A strict-correlation bound on the ground state of three electrons hopping on 8 sites in a row

A finite lattice model has three spin-polarized electrons, at most one per site. The sites are at A 0, B 1, C 2, D 3, E 4, F 5, G 6, H 7. The Coulomb pair energy 36/r is rounded to w = 36, 18, 12, 9, 7, 6, 5 at distances r = 1, 2, 3, 4, 5, 6, 7. A uniform field, adding 2 per unit of the first coordinate, gives the rounded site energies v = A 0, B 2, C 4, D 6, E 8, F 10, G 12, H 14. With n_i counting the particles on site i, the Hamiltonian is Ĥ = T + Σ v_i n_i + W, where W is the total repulsion and T hops with amplitude −t = −3 along the bonds AB, BC, CD, DE, EF, FG, GH. E₀ is its lowest eigenvalue.

Bounds are rounded outwards (lower ones down, upper ones up). Gaps come from the printed numbers.

The pair energies are
   B  C  D  E  F  G  H
A 36 18 12  9  7  6  5
B    36 18 12  9  7  6
C       36 18 12  9  7
D          36 18 12  9
E             36 18 12
F                36 18
G                   36

Upper bounds. Without hopping, the best configuration (list of occupied sites) is ADH, with repulsion 12 + 5 + 9 = 26 and site energy 20, so E₀ ≤ 46. A trial vector from diagonalizing 56 states gives E₀ ≤ 39.14, with ⟨n⟩ = A 0.92, B 0.08, C 0.23, D 0.59, E 0.17, F 0.05, G 0.37, H 0.58 (rounding makes them total 2.99). Gaps are relative to the 6.86 that hopping gains.

Lower bounds. For any potential u, Ĥ = (T + Σ (v_i + u_i) n_i) + (W − Σ u_i n_i). The first part describes free fermions, and is at least the sum of its lowest filled levels, which are rounded down here. The second is classical, and is at least its minimum over the 56 configurations.
1. Take u = 0. The filled levels sum to −2.81 + 0.82 + 3.59 = 1.60. The classical minimum is 26, at ADH (tied with AEH). So E₀ ≥ 27.60 (gap 168%).
2. Take u = −v, which leaves bare hopping. The filled levels sum to −5.64 − 4.60 − 3.00 = −13.24. The classical minimum is 26 + 20 = 46, at ADH. So E₀ ≥ 32.76 (gap 93%).
3. Take the mean field of the trial occupations, Σ_{j≠i} w_ij ⟨n_j⟩, rounded and shifted: u = (0, 40, 31, 16, 29, 29, 20, 7). The filled levels sum to −0.22 + 20.20 + 20.77 = 40.75. The classical minimum is 37 − 89 = −52, at BEG. So E₀ ≥ −11.25 (gap 735%).
4. Maximize over u, which is Kohn–Sham theory with the strictly correlated functional, and round: u = (11, 15, 11, 8, 8, 8, 4, 0). The filled levels sum to 9.15 + 10.27 + 11.31 = 30.73. The classical minimum is 37 − 30 = 7, at ACF (tied with ACG, ADG, ADH, AEH and BEH). So E₀ ≥ 37.73 (gap 21%).

Before u is rounded, mixtures of the free ground states and of the classical minima share one density, A 0.81, B 0.19, C 0.28, D 0.50, E 0.21, F 0.14, G 0.40, H 0.47 (uncertified). The determinant of the filled levels is itself a trial state, with energy at most 41.2. The gap of 1.41 has two sources: the trial vector lies 0.69 above step 4's sum of levels and 0.72 above its classical minimum. Eight of the vector's likeliest configurations are
configuration | repulsion W | Σu | W − Σu above its minimum | probability
ADH | 12 + 5 + 9 = 26 | 19 | 0 | 0.312
ADG | 12 + 6 + 12 = 30 | 23 | 0 | 0.208
ACH | 18 + 5 + 7 = 30 | 22 | 1 | 0.108
AEH | 9 + 5 + 12 = 26 | 19 | 0 | 0.106
ACG | 18 + 6 + 9 = 33 | 26 | 0 | 0.095
AEG | 9 + 6 + 18 = 33 | 23 | 3 | 0.040
BDH | 18 + 6 + 9 = 33 | 23 | 3 | 0.028
ADF | 12 + 7 + 18 = 37 | 27 | 3 | 0.022

Changing the hopping, with u optimized anew and each gap relative to that hopping's gain:
t | E₀ ≥, with u = 0 | E₀ ≥, best u | E₀ ≤ | gap
1 | 31.5 | 44.449 | 44.719 | 21%
2 | 30.0 | 41.39 | 42.17 | 20%
3 | 27.6 | 37.73 | 39.14 | 21%
8 | 9.2 | 17.39 | 20.99 | 14%
20 | −42.3 | −33.49 | −28.68 | 6.4%
80 | −306.2 | −296.22 | −290.64 | 1.7%